Stark shift of iodoacetonitrile at 5 kV/cm

Treat iodoacetonitrile (SMILES N#CCI) as a rigid rotor with principal axes a, b and c, ignoring nuclear spin. Its calculated dipole (B3LYP/def2-SVPD) is 2.09 D along the a axis and 2.61 D along the b axis. With no angular momentum about the field, a state is a function of the field's direction n = (x, y, z) in the frame (a, b, c). In GHz, with its rounded rotational constants, a coupling of 0.5034 per D·kV/cm and L = −i n×∇ on the unit sphere,

H = 20.4 L_x² + 1.68 L_y² + 1.57 L_z² − 5.26x − 6.57y.

Bound its lowest eigenvalue E, and how well 5 kV/cm orients the dipole. All claims are about this model, not about experiment.

Bounds, including derived ones and any figure marked "at least", are rounded outwards (lower ones down, upper ones up), and the field term's minimum is rounded down. Gaps and percentages come from the printed bounds.

The field term alone gives E ≥ −8.41621. To use the kinetic energy, take Barta's bound E ≥ min Hψ/ψ with ψ = exp(k·n). The linear part of this local energy is (3.25k_x − 5.26)x + (21.97k_y − 6.57)y, when k_z = 0, and the rest is −20.4(n×k)_x² − 1.68(n×k)_y² − 1.57(n×k)_z². Cancelling the linear part, with k ≈ (1.62, 0.299, 0), proves E ≥ −6.23. The better choice k = (0.8, 0.25, 0) has

Hψ/ψ ≈ −2.66x − 1.0775y − 0.0981x² + 0.628xy − 1.0048y² − 2.3502z².

Add 2.351(x² + y² + z² − 1), which is zero, and complete the squares:

2.253(x + 0.1394y − 0.5904)² + 1.302(y − 0.2713)² + 0.0008z² − 3.2321.

Done in exact fractions, this gives E ≥ −3.233.

From above, k = (1.1, 0.28, 0) has |⟨n⟩| = coth 2|k| − 1/(2|k|) = 0.581072, with |k| = 1.13508, and energy (0.581072/1.13508)(1.625·1.1² + 10.985·0.28² − 5.26·1.1 − 6.57·0.28). Hence E ≤ −2.456.

For a convergent ladder, keep the spherical harmonics up to J, and within the rest replace the field term by its minimum, about −8.41621. That lowers H and leaves only shell J + 1 coupled; higher shells lie above 1.57(J + 2)(J + 3) − 8.41621. At J = 0 the coupled levels solve E = −5.26²/[3(−5.166 − E)] − 6.57²/[3(13.554 − E)], the rest of shell 1 lies at 13.664, and the bound is the least of all these.

J | lower | Ritz (upper) | gap/|E| | time
0 | −6.8 | 0 | 274% | 4 ms
1 | −2.80 | −2.26 | 22% | 6 ms
2 | −2.4833 | −2.4757 | 0.31% | 7 ms
3 | −2.481371 | −2.481318 | 0.0021% | 5 ms
4 | −2.4813627 | −2.4813624 | 1.2×10⁻⁵% | 6 ms

So the exponentials miss E by 30% from below and 1.0% from above, and the ladder passes them at J = 1 and J = 2. Second-order perturbation theory, −(5.26²/3.25 + 6.57²/21.97)/3 = −3.49, is too low by at least 1.0. Harmonic libration about the field, with quanta 5.141 and 14.84, gives half their sum less 8.41621, or 1.574, too high by at least 4.0. Taken alone, the dipole along a gives [−2.0023, −2.0022] and the dipole along b gives [−0.64721, −0.64720]; their sum is too low by at least 0.16.

E is concave in the field, and its slope against the relative field is −√(5.26² + 6.57²)⟨cos⟩, for the angle between dipole and field. At 4.95 and 5.05 kV/cm it is at least −2.44205 and −2.52084, against at most −2.48136 midway. So (−2.44205 + 2.48136)/0.01 ≤ √(5.26² + 6.57²)⟨cos⟩ ≤ (−2.48136 + 2.52084)/0.01, and for iodoacetonitrile ⟨cos⟩ lies in [0.4670, 0.4691]. The last Ritz state has ⟨n⟩ = (0.566, 0.147, 0), uncertified, for a dipole along (0.625, 0.781, 0). The next eigenvalue of this H, 3.25 above E without a field, lies in [3.524627, 3.524637] by the last row's matrices, which is 6.00598 to 6.00600 above it.

Gaps and ratios use the printed bounds unless stated. Intermediate decimals and uncertified values are each rounded from full precision, but the libration estimate uses the printed ones. The comparisons with E use the table's best bounds, which are tighter than the worked exponentials'.